An image state above a dielectric film in a pressing field

A film of thickness d = 2 and permittivity 1.5 lies on a metal, so v = 0.05/z + 0.24Σ (−0.2)ⁿ⁻¹/(z + 2n) over n ≥ 1. In atomic units H = −½ d²/dz² + V on the continuum z > 0, with a hard wall at 0 and V = −v + 0.0002z. Enclose E, the lowest level.

Bounds are rounded outwards (lower ones down, upper ones up), and coefficients so as to raise the parabola. Gaps and percentages come from the printed numbers.

Near 0, v ≈ 0.05/z + 0.1094, and far out v ≈ 0.25/z − (1/3)/z². Since V ≥ −0.25/z, the Coulomb level with no nodes, n = 1, gives E ≥ −0.25²/(2·1²) = −1/32. V is concave in z², so it lies below the parabola −0.03085 + 0.0001078z² that touches at z = 10. Its frequency is ω = √0.0002156, so E ≤ −0.03085 + 1.5ω ≤ −0.00882.

The positive function ψ = z (z + 3.2)^(0.48) exp(−0.211z) has
  Hψ/ψ = V − 0.0222605 + 0.061/z + 0.25128/(z + 3.2) + 0.1248/(z + 3.2)².
Interval arithmetic shows that this exceeds −0.0166 everywhere, so by Barta's theorem E does too.
Some values, each from the unrounded v:
z | z·v | V | parabola | Hψ/ψ
0.3 | 0.0784 | −0.261 | −0.0308 | 0.00194
0.9 | 0.117 | −0.130 | −0.0308 | −0.0153
2 | 0.156 | −0.0776 | −0.0304 | −0.0165
4 | 0.189 | −0.0465 | −0.0291 | −0.0162
6 | 0.205 | −0.0330 | −0.0270 | −0.0163
9 | 0.218 | −0.0224 | −0.0221 | −0.0165
10 | 0.221 | −0.0201 | −0.0201 | −0.0165
20 | 0.234 | −0.00772 | 0.0123 | −0.0159
40 | 0.242 | 0.00195 | 0.142 | −0.0129

Temple's E ≥ ⟨H⟩ − variance/(ρ − ⟨H⟩) needs a floor ρ under all but one level. Counting nodes in a staircase below V gives ρ = −0.0007. The trial φ = z (1 + 0.2z)exp(−0.25z) has Hφ = z (0.05875 − 0.00625z)exp(−0.25z) + (V + 0.05/z)φ, so ⟨H⟩ ≈ 0.01433 − 0.03230 + 0.00167 = −0.01630, the first term being kinetic, with variance 2.86e-6. Subtracting 2.86e-6/0.0156 gives E ≥ −0.01649.

Lehmann's and Ritz's bounds from z (1 + (α − 0.05)z)exp(−αz), with a geometric sequence of α chosen afresh in each row. The moments (uncertified) are Ritz's, and the variance is that of the mixture with the highest Temple bound. Gaps are relative to the last ⟨v⟩.
functions | first α | ratio | ⟨z⟩ | ⟨v⟩ | variance | lower | upper | gap/⟨v⟩ | seconds, given the α
1 | 0.25 | – | 8.35 | 0.0323 | 2.9e-6 | −0.01649 | −0.01629 | 0.0063 | 0.02
2 | 0.24 | 3 | 8.58 | 0.0318 | 2.2e-7 | −0.016341 | −0.016327 | 4.4e-4 | 0.01
3 | 0.24 | 1.5 | 8.60 | 0.0318 | 3.6e-8 | −0.0163305 | −0.0163286 | 6.0e-5 | 0.01
5 | 0.2 | 1.3 | 8.63 | 0.0318 | 1.0e-7 | −0.01632977 | −0.01632912 | 2.0e-5 | 0.01
8 | 0.1 | 1.5 | 8.63 | 0.0318 | 2.0e-10 | −0.0163292394 | −0.0163292357 | 1.2e-7 | 0.03

So −0.0163292394 ≤ E ≤ −0.0163292357. Half of the variance comes from z < 1.5 with one function, and from z < 32 with 8. Relative to ⟨v⟩, the earlier lower bounds fall short of the best upper one by 47% (Coulomb) and 0.85% (Barta).

Varying d:
d | parabola | lower | upper
0.7 | −0.01071 | −0.022179 | −0.022178
1.4 | −0.00961 | −0.018454 | −0.018453
2 | −0.00882 | −0.016330 | −0.016329
2.8 | −0.00796 | −0.014270 | −0.014269
5.6 | −0.0058 | −0.010087 | −0.010086